Thermal magnetization of the spin-½ Ising antiferromagnet in a tilted field on the two-sided comb at T = 3

The infinite two-sided comb has sites A, B and C in each cell (x). The bonds are A–A(1), A–B, A–C and their translates, where a bare letter means cell 0. Each site has Pauli matrices X, Y, Z, and H is the sum of ZᵢZⱼ over bonds and −2 Xᵢ − Zᵢ over sites. Bound ⟨Z₁⟩, where spin 1 is on A, in any equilibrium state at temperature T = 3 that has all of H's symmetries.

Bounds are rounded outwards (lower ones down, upper ones up), unless marked "about". Gaps come from the printed numbers.

In equilibrium no local operator a can lower the free energy, which gives the energy–entropy balance ⟨a†[H,a]⟩/T ≥ ⟨a†a⟩ ln(⟨a†a⟩/⟨aa†⟩). The right side is convex, and so at least its tangent (1 + t)⟨a†a⟩ − c⟨aa†⟩ whenever c ≥ eᵗ.

Number the nearby sites 2 = A(1), 3 = A(−1), 4 = B, 5 = C, 6 = A(2), 7 = B(1), 8 = C(1). Then [H, X₁] = 2iY₁Z₂ + 2iY₁Z₃ + 2iY₁Z₄ + 2iY₁Z₅ − 2iY₁ and [H, Z₁] = 4iY₁, and so on. Symmetry, with complex conjugation, reduces the averages needed below to m₁ = ⟨Z₁⟩, m₂ = ⟨X₁⟩, m₃ = ⟨X₁Z₂⟩, m₄ = ⟨Z₁Z₂⟩, m₅ = ⟨Z₁Z₄⟩, m₆ = ⟨Z₄⟩, m₇ = ⟨X₁Z₄⟩ and m₈ = ⟨Z₂Z₄⟩. Each inequality is scaled to whole numbers.

For a lower bound:
a = 1 − X₂ − iY₂ + Z₂ has ⟨a†a⟩ = 4 − 4m₂, ⟨aa†⟩ = 4 + 4m₁ and ⟨a†[H,a]⟩ = −12 + 12m₁ + 12m₂ − 8m₃ − 8m₄ − 8m₅ + 8m₆ − 8m₇, and with t = −1/4, c = 11/14 gives −81 + 150m₁ + 147m₂ − 56m₃ − 56m₄ − 56m₅ + 56m₆ − 56m₇ ≥ 0.
a = X₂ + iY₂ + Z₂ has ⟨a†a⟩ = 3 − 2m₁ + 2m₂, ⟨aa†⟩ = 3 + 2m₁ − 2m₂ and ⟨a†[H,a]⟩ = 4 + 8m₁ + 6m₂ + 4m₃ − 8m₄ − 8m₅ + 8m₆ + 4m₇, and with t = 3/2, c = 9/2 gives 11 + 25m₁ − 18m₂ + 2m₃ − 4m₄ − 4m₅ + 4m₆ + 2m₇ ≥ 0.
The positive operator (1 + Z₂Z₄)(1 + Z₁Z₄) gives 1 + m₄ + m₅ + m₈ ≥ 0.
The positive operator (1 − Z₄)(1 + Z₂) gives 1 + m₁ − m₆ − m₈ ≥ 0.
Stationarity, ⟨[H, Y₂]⟩ = 0, gives 2m₁ − m₂ + 2m₃ + 2m₇ = 0.
Added with weights 1, 7, 83, 83, 21, these make 162 + 450m₁ − m₄ − m₅ + m₆ ≥ 0. As no m exceeds 1 in size, m₁ ≥ −11/30, about −0.367.

For an upper bound:
a = X₂ − iY₂ has ⟨a†a⟩ = 2 + 2m₁, ⟨aa†⟩ = 2 − 2m₁ and ⟨a†[H,a]⟩ = 4 − 4m₁ + 4m₂ − 8m₄ − 8m₅ − 8m₆, and with t = 3/2, c = 9/2 gives 8 − 23m₁ + 2m₂ − 4m₄ − 4m₅ − 4m₆ ≥ 0.
a = X₂ − iY₂ − Z₂ has ⟨a†a⟩ = 3 + 2m₁ + 2m₂, ⟨aa†⟩ = 3 − 2m₁ − 2m₂ and ⟨a†[H,a]⟩ = 12 + 10m₂ − 4m₃ − 8m₄ − 8m₅ − 8m₆ − 4m₇, and with t = 2, c = 15/2 gives 105 − 126m₁ − 106m₂ − 8m₃ − 16m₄ − 16m₅ − 16m₆ − 8m₇ ≥ 0.
The positive operator (1 + Z₂Z₄)(1 + Z₁Z₄) gives 1 + m₄ + m₅ + m₈ ≥ 0.
The positive operator (1 + Z₄)(1 − Z₂) gives 1 − m₁ + m₆ − m₈ ≥ 0.
Added with weights 48, 1, 208, 208, these make 905 − 1438m₁ − 10m₂ − 8m₃ − 8m₇ ≥ 0. As no m exceeds 1 in size, m₁ ≤ 931/1438, about 0.647.

Imposing this for every a on k connected sites, at 12 equally spaced t up to ±2.2, with stationarity and positive density matrices on k + 1 sites, is a semidefinite program. Gaps are relative to a 14-site cluster's uncertified 0.084.
k | shapes of k sites | unknown averages | m₁ ≥ | m₁ ≤ | gap | time
1 | 2 | 13 | −0.253 | 0.366 | 737% | 0.3 s
2 | 2 | 60 | −0.037 | 0.177 | 255% | 0.3 s
3 | 3 | 339 | 0.008 | 0.138 | 155% | 11 s

At k = 3, the range is [−0.889, 0.610] without the balance inequalities, [−0.048, 0.169] with only the negative t, [−0.005, 0.156] with only the positive t, and [0.003, 0.141] with four t up to ±1.8. Leaving out stationarity gives [−0.041, 0.188]. At other temperatures, with the t spaced to suit, it is [0.048, 0.068] at T = 12, [0.049, 0.109] at T = 6, [−0.020, 0.117] at T = 3/2 and [0.002, 0.073] at T = 3/4.